The transverse-field Ising model on a 3×5 grid, at Γ = 1.5

With Pauli matrices on 15 sites, H = C − Γ Σ Xᵢ and C = Σ J ZᵢZⱼ over 22 bonds:
J = 2 on 3–8
J = 1 on 2–3, 2–7, 3–4, 4–9, 7–8, 7–12, 8–9, 8–13, 9–14, 12–13, 13–14
J = −1 on 1–2, 1–6, 4–5, 5–10, 6–7, 6–11, 9–10, 10–15, 11–12, 14–15
Bound the lowest energy E₀.

Bounds are rounded outwards (lower ones down, upper ones up), and the values g(b) are rounded down before they are summed. Errors come from the printed bounds.

C is least, −19, in 2 configurations, such as {3,7,9,13} down, which frustrates 6–7, 9–10. So −19 − 15×1.5 = −41.5 ≤ E₀ ≤ −22.5, the energy with every X = 1. Give each site half of its bonds' energy, of size at most ½Σ|J|. Xᵢ anticommutes with that, so E₀ ≥ −4×√(1.5² + 1²) − 7×√(1.5² + 1.5²) − 3×√(1.5² + 2²) − √(1.5² + 2.5²) ≥ −32.476.

No off-diagonal element is positive, so E₀ ≥ min Hψ/ψ over configurations, for any ψ > 0 (Barta). Take ψ = r^(C/2) with r = 0.756. If flipping site i raises C by 2bᵢ, then Hψ/ψ = Σ g(bᵢ) with g(b) = −b/2 − 1.5×0.756ᵇ, which is at least −2.871 at b = 5, −2.49 at 4, −2.149 at 3, −1.858 at 2, −1.634 at 1, −1.5 at 0, −1.485 at −1, −1.625 at −2, −1.972 at −3, −2.593 at −4, −3.575 at −5. The worst configuration at 8 of the 20 values of C:
C | configurations | down spins of the worst | Hψ/ψ
−19 | 2 | {3,7,9,13} | g(5) + g(4) + 5g(3) + 6g(2) + 2g(1) ≥ −30.522
−17 | 16 | {3,6,7,9,13} | g(5) + 2g(4) + 5g(3) + 3g(2) + g(1) + 2g(0) + g(−1) ≥ −30.289
−15 | 60 | {3,6,7,9,10,13} | g(5) + 3g(4) + 5g(3) + 4g(0) + 2g(−1) ≥ −30.056
−7 | 2004 | {3,6,7,10,13} | 2g(4) + 4g(3) + 2g(1) + 4g(0) + g(−1) + g(−3) + g(−4) ≥ −28.894
1 | 5172 | {1,2,3,4,6,7,8,9,13} | 2g(3) + 2g(2) + 3g(1) + 3g(0) + g(−1) + g(−2) + g(−3) + g(−4) + g(−5) ≥ −28.666
7 | 2004 | {2,3,4,5,7,8,9,10,12,13} | g(3) + g(2) + 2g(1) + 4g(0) + 2g(−1) + 2g(−3) + 2g(−4) + g(−5) ≥ −28.95
15 | 60 | {2,3,4,7,8,9,12,13,14} | 2g(1) + 4g(0) + 5g(−3) + 3g(−4) + g(−5) ≥ −30.482
19 | 2 | {2,3,4,6…10,12,13,14} | 2g(−1) + 6g(−2) + 5g(−3) + g(−4) + g(−5) ≥ −28.748
The other 12 values of C give at least −29.771, so Barta's bound is E₀ ≥ −30.522.

The eigenvector certifies −27.50940 ≤ E₀ ≤ −27.50939. It has mean X ≈ 0.72, and weight ≈ 0.043 on the 2 minima of C. Optimized Barta and Rayleigh bounds, with sizes counted after symmetry, and errors from that upper end relative to the 5.00939 that it gains below −22.5:
  log ψ ∝ C (1 parameter): −30.507 (60%) and −26.957 (11%)
  a weight per bond (12 parameters, 0.1 s): −29.928 (48%) and −27.115 (7.9%)
  + ZᵢZⱼ at distance 2 (29 parameters, 2 s): −28.426 (18%) and −27.411 (2.0%)
  + all ZᵢZⱼ (57 parameters, 4 s): −28.057 (11%) and −27.458 (1.0%)
  + any function of each bᵢ (67 parameters, 4 s): −27.842 (6.6%) and −27.483 (0.53%)
Minimizing ⟨H⟩ subject only to ⟨O†O⟩ ≥ 0 needs no enumeration. It gives −28.130 (12%; 180 moments) with O spanned by 1 and single Paulis, −28.130 (12%; 416 moments, 0.2 s) with bond ZZ too and −27.591 (1.6%; 2918 moments, 8 s) with all bond strings.

The two simple lower bounds at other fields, each retuned, with wC shared out among the sites and the rest bounded by C's minimum:
Γ | w | anticommutation ≥ | r | Barta ≥ | E₀ ≤
0.25 | 0.25 | −21.17 | 0.487 | −19.77 | −19.22
1 | 0.95 | −27.68 | 0.69 | −25.27 | −22.83
3 | 1 | −50.85 | 0.8547 | −49.62 | −47.16
10 | 1 | −151.89 | 0.9515 | −151.50 | −150.62